Closed-form bounds for an acyclic C₁₄H₁₆ non-Kekulé diradical in the Hubbard model

The molecule is C₁₄H₁₆, with the SMILES [CH2]C(=C)C=C(C=CC=C)C(=C)C([CH2])=C. Its 14 carbons, numbered in that order, have one π orbital each, and the 13 bonds are 1–2–3, 4–5–6–7–8–9, 10–11, 12–13, 2–4, 5–10, 10–12 and 12–14. The Hamiltonian is H = −t Σ hᵢⱼ + U Σ nᵢ↑nᵢ↓, where hᵢⱼ = Σσ (c†ᵢσ cⱼσ + h.c.) hops along a bond. Here t = 1 and U = 4, so energies are in units of t.

We bracket E₀, the lowest energy of this finite lattice model with 14 π electrons, from the bond graph and its spectrum. Working figures are rounded, while bounds come from interval arithmetic.

Bounds are rounded outwards (lower ones down, upper ones up), and working figures to the nearest. Gaps and percentages come from the printed bounds.

The graph is bipartite, with the eight atoms 1, 3, 4, 6, 8, 10, 13 and 14 on one sublattice and six on the other, so by Lieb's theorem the ground state has spin 1. Its adjacency matrix A has two zero eigenvalues, and the others are ±x, where y = x² solves y⁶ − 13y⁵ + 62y⁴ − 134y³ + 129y² − 46y + 4 = 0. So x = 2.23677, 1.78149, 1.65560, 1.20607, 0.70825 and 0.35490. Dropping the repulsion gives E₀ ≥ −2Σx ≥ −15.887.

Langer and Mattis's bound splits H − 14 by spin, into two copies of Tσ + Σsᵢ(nᵢσ − ½), where Tσ is one spin's hopping and sᵢ = 2nᵢ,−σ − 1 = ±1 is conserved. With s the diagonal matrix of those signs, each is at least −½tr√(A² + 1 − (As + sA)). Changing sign on one sublattice reverses only the last term, so by concavity it can be dropped:
E₀ ≥ 14 − tr√(A² + 1) ≈ 14 − 2(2.4501 + 2.0430 + 1.9342 + 1.5667 + 1.2254 + 1.0611) − 2×1 = −8.5610, and the certified bound is E₀ ≥ −8.561.

Counting closed walks avoids the eigenvalues. From tr A² = 26, Jensen's inequality gives E₀ ≥ 14 − 14√(13/7 + 1) ≥ −9.665. The graph has 13 bonds, 16 two-bond paths, 16 three-bond paths and four three-armed stars, so tr A⁴ = 2×13 + 4×16 = 90 and tr A⁶ = 2×13 + 12×16 + 6×16 + 12×4 = 362. The Gauss rule with these moments of y = x² has nodes at the roots of 73y² − 341y + 164, 0.5444 and 4.1269, with weights 8.8698 and 5.1302. It can only overestimate √(y + 1), whose fourth derivative is negative, so E₀ ≥ −8.639, which recovers 93% of the 1.104 that Jensen lost.

For upper bounds, let the two spins fill the negative levels of −A with opposite staggered potentials ±Δ. At Δ = 1.6, with ω = √(x² + Δ²), each eigenvalue ±x contributes −x²/ω to the hopping energy and Δ/ω to the total staggered moment.

x | eigenvalues | ω | x²/ω | Δ/ω
2.23677 | 2 | 2.75012 | 1.81924 | 0.58179
1.78149 | 2 | 2.39452 | 1.32540 | 0.66819
1.65560 | 2 | 2.30239 | 1.19051 | 0.69493
1.20607 | 2 | 2.00365 | 0.72598 | 0.79854
0.70825 | 2 | 1.74975 | 0.28668 | 0.91442
0.35490 | 2 | 1.63889 | 0.07685 | 0.97627
0.00000 | 2 | 1.60000 | 0.00000 | 1.00000

The hopping energy is −10.84932, and the moment per atom is m = 0.804877. Each atom's double occupancy is (1 − mᵢ²)/4, and uneven moments only lower the total, so this spin-density wave's repulsion is at most 14(1 − m²) ≈ 4.93042, and E₀ ≤ −5.918. A self-consistent unrestricted determinant reaches −6.008, with |n↑ − n↓| = 0.89 (1, 3, 13, 14), 0.88 (9, 11), 0.79 (4), 0.78 (6), 0.77 (7), 0.76 (8), 0.69 (5, 10), 0.68 (12) and 0.67 (2) on the atoms in brackets.

A product of singlets puts the two-electron ground state on 2–3, 4–5, 6–7, 8–9, 10–11 and 12–14 (2 − √8 = −0.8284 each), and leaves one electron on each of atoms 1 and 13. The other seven bonds average to zero, so E₀ ≤ −4.970.

With the unrestricted determinant, −8.561 ≤ E₀ ≤ −6.008, a gap of 42% of that state's binding energy from separate atoms. Redoing the closed-form constructions at other U gives:

U | E₀ ≥ | ≤ spin-density wave | ≤ product of singlets | gap to the best of these
0.5 | −14.489 | −14.182 | −10.593 | 2.2%
1 | −13.282 | −12.516 | −9.369 | 6.1%
2 | −11.315 | −9.565 | −7.416 | 18%
8 | −5.528 | −3.170 | −2.832 | 74%
16 | −3.094 | −1.614 | −1.477 | 92%